Gap of a frustration-free condensate with 2 modes

N bosons with annihilators a, b have the Hamiltonian H/N, where H = 2B₁†B₁ + B₂†B₂ + 2B₃†B₃ and
B₁ = a² − 2ab
B₂ = a² − 4b²
B₃ = ab − 2b²
Bound the least nonzero level Δ as N → ∞.

All bounds are rounded outwards (lower ones down, upper ones up). The percentage width comes from the printed bounds.

H is a sum of positive terms hᵢⱼ, one for each pair of particles. On monomials in the creation operators it acts by differentiation, and is an integer matrix. Two particles: H = [[6,−4,−8], [−8,10,−8], [−8,−4,48]] on a²,ab,b². So a pair term has norm 50.

Upper bounds. A condensate φ on which every B vanishes has zero energy. Move one boson to an eigenvector of the weighted sum of ∇B∇Bᵀ/|φ|². That state is an eigenstate of H/N up to an error of order 1/√N, so each nonzero eigenvalue x is at least Δ. For example, by amplitudes a:b,
2:1 has [[26,−52], [−52,104]]/5, x(x − 26) = 0, so Δ ≤ 26.

Lower bounds. H² sums products of pair terms that coincide (≥ 0), share one particle (T) or are disjoint (R ≥ 0). If T + tR ≥ κH for n particles and some fixed t, averaging over the n-subsets of N particles gives T + tR(n − 3)/(N − 3) ≥ κH(N − 2)/(n − 2). For large N the left side is at most H², so Δ ≥ κ/(n − 2). For n = 3, κ is the least generalized eigenvalue away from the zero mode. On the class of connected states on which H acts:
a³,a²b,ab²,b³: H = [[18,−8,−8,0], [−24,26,−16,−24], [−24,−16,68,−24], [0,−8,−8,144]], T = [[312,−160,−160,384], [−480,856,−656,−2496], [−480,−656,2536,−3504], [384,−832,−1168,13920]], 3κ³ − 454κ² + 17568κ − 180320 = 0, κ = 16.61
So Δ ≥ 16.6.
For n = 4, t = 1, κ is the least generalized eigenvalue away from the zero mode. On the class of connected states on which H acts:
a⁴,a³b,a²b²,ab³,b⁴: H = [[36,−12,−8,0,0], [−48,48,−24,−24,0], [−48,−36,94,−36,−48], [0,−24,−24,174,−48], [0,0,−8,−12,288]], T + R = [[1464,−624,−352,576,384], [−2496,3432,−1920,−3264,2304], [−2112,−2880,8144,−6912,−14208], [2304,−3264,−4608,24600,−18624], [384,576,−2368,−4656,69504]], κ = 37.35
So Δ ≥ 18.6.

Lower bounds on Δ as n grows. Knabe's version uses only the n-particle gap ε and the pair term's norm, and the other columns are κ/(n − 2):
n | largest matrix | gap ε of H ≥ | Knabe (ε − 50)/(n − 2) | t = 0 | t = 1 | t = 100 | seconds
3 | 4 | 34.76 | none | 16.6 | 16.6 | 16.6 | 0.02
4 | 5 | 59.95 | 4.97 | 16.7 | 18.6 | 25.73 | 0.01
5 | 6 | 87.02 | 12.34 | 16.8 | 20.1 | 25.87 | 0.01
7 | 8 | 141.2 | 18.2 | 16.9 | 22.0 | 25.941 | 0.01
10 | 11 | 220.7 | 21.3 | 16.9 | 23.3 | 25.967 | 0.01
15 | 16 | 351.6 | 116/5 | 16.9 | 24.3 | 25.981 | 0.02
25 | 26 | 612.2 | 24.4 | 17.0 | 25.05 | 25.989 | 0.02

So 25.989 ≤ Δ ≤ 26, a width of 0.042% of the upper bound. A worst state (uncertified) at n = 25, t = 100 has mean composition 78:22%, against 80:20% for the best condensate above.